Certifying the spin gap of a wheel with 6 spokes in the attractive Hubbard model

The seven sites have one orbital each, and the 12 bonds are 1–2–…–7, 1–6, 1–7, 2–7, 3–7, 4–7 and 5–7. The Hamiltonian is H = −Σ tᵢⱼhᵢⱼ + U Σ nᵢ↑nᵢ↓, where hᵢⱼ = Σσ (c†ᵢσ cⱼσ + h.c.) hops along a bond. The hopping tᵢⱼ is 1.5 on 1–2, 1–6, 2–3, 3–4, 4–5 and 5–6, and 1 on the other bonds, with U = −4.

For nine electrons in this finite lattice model, E(S) is the lowest energy with total spin S. Which spin lies lowest, and by how much?

Bounds are rounded outwards (lower ones down, upper ones up, after a tiny safety margin that can shift even round values). Gaps and percentages come from the rounded numbers.

The one-electron levels are −4.372, −1.500 (twice), 1.372, 1.500 (twice) and 3, so nine free electrons leave an open shell, with one in the two orbitals at 1.500.

S | multiplets | free electrons | E(S) ≤ (numerical eigenvector)
1/2 | 490 | −10.50 | −23.552
3/2 | 224 | −10.37 | −21.035
5/2 | 21 | −5.87 | −13.872

The trial states suggest Δ = E(3/2) − E(1/2) ≈ 2.517, but a positive lower bound on Δ needs a lower bound on E(3/2) above −23.552. We minimize ⟨H⟩ over moments for which ⟨A†B⟩ is a positive semidefinite matrix, and verify the dual solution in interval arithmetic. The sector enters as ⟨A†Z⟩ = 0 for Z = Σnᵢ − 9 and the total Sᶻ − S and S⁺, which annihilate a multiplet's top state. Operators that lead to an impossible sector are set to annihilate the state. Moments are averaged over the 12 permutations of the sites that preserve H. Rung 0 draws A and B from 1, cᵢσ, nᵢ, nᵢ↑nᵢ↓, cᵢ↑cᵢ↓ and the spins Sᵢ, and each later rung adds a family, all together with adjoints, spin-rotated images and i ↔ j.

rung | added | moments | seconds | E(1/2) ≥ | E(3/2) ≥ | Δ ≥ | Δ ≤
0 | – | 49 and 49 | 0.1 | −26.501 | −22.373 | 1.179 | 5.466
1 | nᵢ↓cᵢ↑ on the 7 sites | 67 and 67 | 0.1 | −24.847 | −21.288 | 2.264 | 3.812
2 | c†ⱼ↓cᵢ↑cᵢ↓ on the 12 bonds | 161 and 161 | 0.3 | −24.679 | −21.252 | 2.300 | 3.644
3 | nᵢcⱼ↑ on the 12 bonds | 283 and 283 | 0.7 | −24.027 | −21.107 | 2.445 | 2.992
4 | c†c and cc on all 21 pairs (the D, Q and G conditions) | 409 and 409 | 2.0 | −23.793 | −21.037 | 2.515 | 2.758
5 | c†ₖ↓cᵢ↑cᵢ↓ on the 9 pairs i, k two bonds apart | 506 and 506 | 2.8 | −23.734 | −21.037 | 2.515 | 2.699
6 | nᵢcₖ↑ on the 9 pairs i, k two bonds apart | 553 and 553 | 3.7 | −23.708 | −21.037 | 2.515 | 2.673
7 | Sᶻᵢcⱼ↑ + S⁻ᵢcⱼ↓ on the 12 bonds | 772 and 772 | 8.1 | −23.681 | −21.037 | 2.515 | 2.646

Rung 0 is the first to prove Δ > 0, and the last bracket is 5.2% as wide as the expected gap. For the other spins, a certified diagonalization gives E(5/2) ≥ −13.873. So the ground state is a doublet, and these bounds put every other spin at least 2.515 higher. Here the sectors are small enough for verified Cholesky factorizations of H − E. With the numerical eigenvectors they give −23.5527 ≤ E(1/2) ≤ −23.5526 and −21.0359 ≤ E(3/2) ≤ −21.0358, so 2.5167 ≤ Δ ≤ 2.5169. The differences of each rung's two lower bounds, 3.559, 3.427, 2.920, 2.756, 2.697, 2.671 and 2.644 from rung 1 on, are only estimates. At rung 7, a rotation-invariant mixture with only ⟨S²⟩ ≥ 15/4 has 364 moments and gives E(3/2) ≥ −21.623, a loss of 0.586. Keeping Sᶻ = 3/2 but dropping the condition on S⁺ gives −21.037, with no loss at these digits.

Some uncertified moments at rung 7, beside the symmetry-averaged trial states', are:

moment | S = 1/2, optimum | S = 1/2, trial | S = 3/2, optimum | S = 3/2, trial
⟨Sᶻ₁⟩ | 0.082 | 0.082 | 0.191 | 0.191
⟨Sᶻ₇⟩ | 0.011 | 0.005 | 0.354 | 0.354
⟨h₁₂⟩ | 0.939 | 0.997 | 0.861 | 0.862
⟨h₁₇⟩ | 0.181 | 0.109 | 0.366 | 0.366
electrons per orbital at −4.372 | 1.963 | 1.966 | 1.984 | 1.984
electrons per orbital at −1.500 | 1.919 | 1.925 | 1.963 | 1.964
electrons per orbital at 1.372 | 1.448 | 1.683 | 1.004 | 1.004
electrons per orbital at 1.500 | 0.811 | 0.691 | 1.004 | 1.004
electrons per orbital at 3.000 | 0.128 | 0.119 | 0.077 | 0.076

For other values of U the first rungs give these lower bounds on Δ.

U | E(1/2) ≤ | E(3/2) ≤ | difference | rung 1 | rung 2 | rung 3 | rung 4 | rung 5 | rung 6 | rung 7
−8 | −38.047 | −32.384 | 5.663 | 5.169 | 5.231 | 5.499 | 5.659 | 5.659 | 5.660 | 5.660
−2 | −16.791 | −15.586 | 1.205 | 1.110 | 1.130 | 1.181 | 1.203 | 1.203 | 1.204 | 1.204
1 | −7.762 | −7.867 | −0.105 | −0.138 | −0.130 | −0.113 | −0.106 | −0.106 | −0.106 | −0.106
2 | −5.243 | −5.433 | −0.190 | −0.310 | −0.278 | −0.219 | −0.191 | −0.191 | −0.191 | −0.191
4 | −0.435 | −0.754 | −0.319 | −0.655 | −0.592 | −0.437 | −0.320 | −0.320 | −0.320 | −0.320
8 | 8.495 | 8.058 | −0.437 | −1.110 | −1.057 | −0.747 | −0.442 | −0.442 | −0.442 | −0.441
16 | 25.279 | 24.729 | −0.550 | −1.520 | −1.494 | −1.030 | −0.562 | −0.562 | −0.561 | −0.559